Nucleation of superconductivity in a film in a reversing magnetic field

The linearized Ginzburg–Landau operator H = −∂²/∂x² + (−i∂/∂y − A(x))² + V(x) acts in the continuum strip, with ∂ψ/∂x = ½ψ at x = 0 and ∂ψ/∂x = 0 at x = 4. The field B = A′ is 1 for 0 < x < 1.5, 1 for 1.5 < x < 2.5 and −0.5 for 2.5 < x < 4, and A(0) = 0. V is 0.5 for 0 < x < 1.5 and −0.5 for 2.5 < x < 4, and otherwise 0. Enclose E, the bottom of the spectrum.

Bounds are rounded outwards (lower ones down, upper ones up), and the least values of G and the parabolas' minima are rounded down. Gaps come from the printed numbers.

Here A = x, x and −½x + 3.75 in turn. For ψ = e^(iky)f(x), the potential for f is (A − k)² + V, with lowest level E(k).

From above, take f = −9 + 10x − x² on 1 < x < 4, and 0 elsewhere.
x | ∫f² | ∫f′² | ∫Af² | ∫A²f²
1 to 1.5 | 1163/480 | 169/6 | 1277/384 | 61657/13440
1.5 to 2.5 | 12203/240 | 109/3 | 2605/24 | 1580167/6720
2.5 to 4 | 39573/160 | 39/2 | 131373/256 | ≈1075.60
The best k is ⟨A⟩ ≈ 2.07932, with energy 0.2794 + 4.3757 − 4.3236 − 0.4074 (the last from V), so E ≤ −0.075.

At k = 2.1, for any continuous F, expanding ∫(f′ + Ff)² ≥ 0 bounds E(k) by the least of G = F′ − F² + (A − 2.1)² + V.
x | F | G | least
0 to 0.25 | −0.5 − 2.72x | 1.94 − 6.92x − 6.3984x² | −0.190
0.25 to 0.5 | −0.9 − 1.12x | 2.98 − 6.216x − 0.2544x² | −0.192
0.5 to 0.75 | −1.36 − 0.2x | 2.8604 − 4.744x + 0.96x² | −0.158
0.75 to 1 | −1.69 + 0.24x | 2.2939 − 3.3888x + 0.9424x² | −0.153
1 to 1.25 | −1.85 + 0.4x | 1.8875 − 2.72x + 0.84x² | −0.200
1.25 to 1.5 | −1.95 + 0.48x | 1.5875 − 2.328x + 0.7696x² | −0.173
1.5 to 1.75 | −2.67 + 0.96x | −1.7589 + 0.9264x + 0.0784x² | −0.193
1.75 to 2 | −2.18 + 0.68x | 0.3376 − 1.2352x + 0.5376x² | −0.178
2 to 2.25 | −1.78 + 0.48x | 1.7216 − 2.4912x + 0.7696x² | −0.183
2.25 to 2.5 | −1.33 + 0.28x | 2.9211 − 3.4552x + 0.9216x² | −0.188
2.5 to 2.75 | −2.03 + 0.56x | −1.3384 + 0.6236x − 0.0636x² | −0.177
2.75 to 3 | −1.81 + 0.48x | −0.5736 + 0.0876x + 0.0196x² | −0.185
3 to 3.25 | −1.69 + 0.44x | −0.1936 − 0.1628x + 0.0564x² | −0.175
3.25 to 3.5 | −1.43 + 0.36x | 0.5376 − 0.6204x + 0.1204x² | −0.207
3.5 to 3.75 | −1.29 + 0.32x | 0.8784 − 0.8244x + 0.1476x² | −0.199
3.75 to 4 | −1.14 + 0.28x | 1.2029 − 1.0116x + 0.1716x² | −0.178
The boundary terms have the right sign, as F(0) = −0.5 ≥ −0.5 and F(4) = −0.02 ≤ 0, so E(2.1) ≥ −0.207, against an uncertified estimate of −0.129.

A ranges from 0 to 2.5, and beyond those k the potential only rises. In between, E(k) − k² is a minimum of functions linear in k, so it's concave and lies above its chords. Fine step potentials bound E(k) at each node:
k | E(k) ≥ | parabola below E back to the last node (rounded) | its minimum
0 | 1.934 | – | –
1.6 | 0.075 | k² − 2.76188k + 1.93400 | 0.027 at 1.38
2.1 | −0.130 | k² − 4.1100k + 4.0910 | −0.133 at 2.06
2.5 | 0.046 | k² − 4.1600k + 4.1960 | −0.130 at 2.1
The weakest stretch, 1.6 to 2.1, gives E ≥ −0.133.

Finite elements at k = 2.068 give E ≤ −0.130370. Adding nodes where the bound is weakest, with each E(k) bounded to five places:
nodes | weakest k | lower | gap/max abs(B) | seconds
2 | 1.63 | −0.72 | 0.59 | 0.08
4 | 2.05 | −0.1315 | 0.0011 | 0.1
6 | 2.07 | −0.130404 | 3.4e-5 | 0.2
With 6 nodes, the parabolas stay above the unrounded upper bound outside [2, 2.1], so any minimizing k lies there.

At k = 2.068, ⟨x⟩ ≈ 3.12, ⟨(A − k)²⟩ ≈ 0.0625 and E″ ≈ 1.9, and the regions hold 0.0182, 0.1519 and 0.8299 of the state (uncertified).